A parabolic quantum dot with Dresselhaus coupling in a magnetic field

An electron in the continuum plane has H = ½π² + 1.125r² + (1/3)(σ_xπ_x − σ_yπ_y), with π = p + 2(−y, x) for a field B = 4, Pauli matrices σ and ħ = m = e = 1. Enclose E, the second level with J = L_z − σ_z/2 = 3/2.

Bounds, including intermediate ones, are rounded outwards (lower ones down, upper ones up). Relative gaps and percentages come from the printed numbers.

The Fock–Darwin frequencies are Ω = √(2.25 + 4) = 2.5 and Ω ± B/2 = 4.5 and 0.5. With n₊ and n₋ circular quanta, L_z = n₊ − n₋ and the energy is 2.5 + 4.5n₊ + ½n₋. The coupling raises n₊ while turning ↓ to ↑, with the squared element (1/3·4.5)²(n₊ + 1)/2.5 = 0.9(n₊ + 1), and raises n₋ while turning ↑ to ↓, with (1/90)(n₋ + 1). The sector is a chain with energies aᵢ and bonds bᵢ from i to i + 1:
i | n₊, n₋, spin | aᵢ | bᵢ²
0 | 1, 0, ↓ | 7 | 1.8
1 | 2, 0, ↑ | 11.5 | 1/90
2 | 2, 1, ↓ | 12 | 2.7
3 | 3, 1, ↑ | 16.5 | 1/45
4 | 3, 2, ↓ | 17 | 3.6
5 | 4, 2, ↑ | 21.5 | 1/30
6 | 4, 3, ↓ | 22 | 4.5
7 | 5, 3, ↑ | 26.5 | 2/45

Cutting the chain gives upper bounds. For lower bounds, Cauchy–Schwarz trades each bond b of the tail for shifts −w and −b²/w of its two sites. If the tail then stays above ε, there are at most as many levels below ε as negative pivots dᵢ = aᵢ − ε − bᵢ²/dᵢ₊₁.

Keep 3 sites, with w alternating between 0.54 and 0.0045 from b₂ on. Site 3 becomes 16.5 − 0.0045 − 2.7/0.54 ≥ 11.49, and site 4 becomes 17 − 0.54 − (1/45)/0.0045 ≥ 11.52. Every two sites these rise by 3.3 and 2.5. At ε = 11.43:
  d₂ = 0.57 − 0.54 ≈ 0.0300
  d₁ = 0.07 − (1/90)/0.0300 ≈ −0.300
  d₀ = −4.43 + 1.8/0.300 ≈ 1.6
With one negative pivot, E ≥ 11.43. The plain cut at ε = 11.82 has
  d₂ = 0.18
  d₁ = −0.32 − (1/90)/0.180 ≈ −0.3817
  d₀ = −4.82 + 1.8/0.3817 ≈ −0.10
With two negative pivots, E ≤ 11.82.

Keep 6 sites, with w alternating between 0.0033 and 0.3 from b₅ on. Site 6 becomes 22 − 0.3 − (1/30)/0.0033 ≥ 11.5989898989, and site 7 becomes 26.5 − 0.0033 − 4.5/0.3 ≥ 11.4967000000. Every two sites these rise by 1.6 and 2.0. At ε = 11.4417885514:
  d₅ = 10.0582114486 − 0.0033 ≈ 10.05491145
  d₄ = 5.5582114486 − 3.6/10.05491145 ≈ 5.200177465
  d₃ = 5.0582114486 − (1/45)/5.200177465 ≈ 5.05393809017
  d₂ = 0.5582114486 − 2.7/5.05393809017 ≈ 0.023974591751
  d₁ = 0.0582114486 − (1/90)/0.023974591751 ≈ −0.40524216206
  d₀ = −4.4417885514 + 1.8/0.40524216206 ≈ 0.0000000099
With one negative pivot, E ≥ 11.4417885514. The plain cut at ε = 11.4417885603 has
  d₅ = 10.0582114397
  d₄ = 5.5582114397 − 3.6/10.05821144 ≈ 5.200294923
  d₃ = 5.0582114397 − (1/45)/5.200294923 ≈ 5.053938177789
  d₂ = 0.5582114397 − 2.7/5.053938177789 ≈ 0.0239745921133
  d₁ = 0.0582114397 − (1/90)/0.0239745921133 ≈ −0.40524216396
  d₀ = −4.4417885603 + 1.8/0.40524216396 ≈ −0.000000020
With two negative pivots, E ≤ 11.4417885603.

In exact arithmetic, with gaps relative to the oscillator energy 2.5:
sites | first w | lower | upper | relative gap | seconds
2 | 0.35 | 11.39 | 11.87 | 0.19 | 0.03
3 | 0.54 | 11.43 | 11.82 | 0.16 | 0.04
4 | 0.0043 | 11.44178 | 11.44218 | 1.6e-4 | 0.04
5 | 0.36 | 11.441788 | 11.441814 | 1.0e-5 | 0.04
6 | 0.0033 | 11.4417885514 | 11.4417885603 | 3.6e-9 | 0.04

The eigenstate's weights on sites 0 to 5 are about 0.00406, 0.04451, 0.86040, 0.09095, 7.5e-5 and 2.7e-6 (uncertified). They give ⟨σ_z⟩ ≈ −0.729. Second-order perturbation theory from site 1 gives 11.5 + 1.8/4.5 − (1/90)/0.5 ≈ 11.878, which is above the best upper bound by 17% of 2.5.

The lowest level at six values of J:
J | without the coupling | lower | upper
3/2 | 7 | 6.63020 | 6.63021
1/2 | 2.5 | 2.30808 | 2.30809
−1/2 | 2.5 | 2.46847 | 2.46848
−3/2 | 3 | 2.94156 | 2.94157
−5/2 | 3.5 | 3.41768 | 3.41769
−7/2 | 4 | 3.89599 | 3.89600
Of these, J = 1/2 is the lowest. Any other J has n₊ ≥ 2 or n₋ ≥ 4, so its quanta carry at least 2. Completing squares with a share 0.3 of that energy absorbs the coupling, and leaves at least 2.5 + 0.7·2 + min(−0.2/0.3, −(1/45)/0.3) ≥ 3.233, so J = 1/2 is the ground state.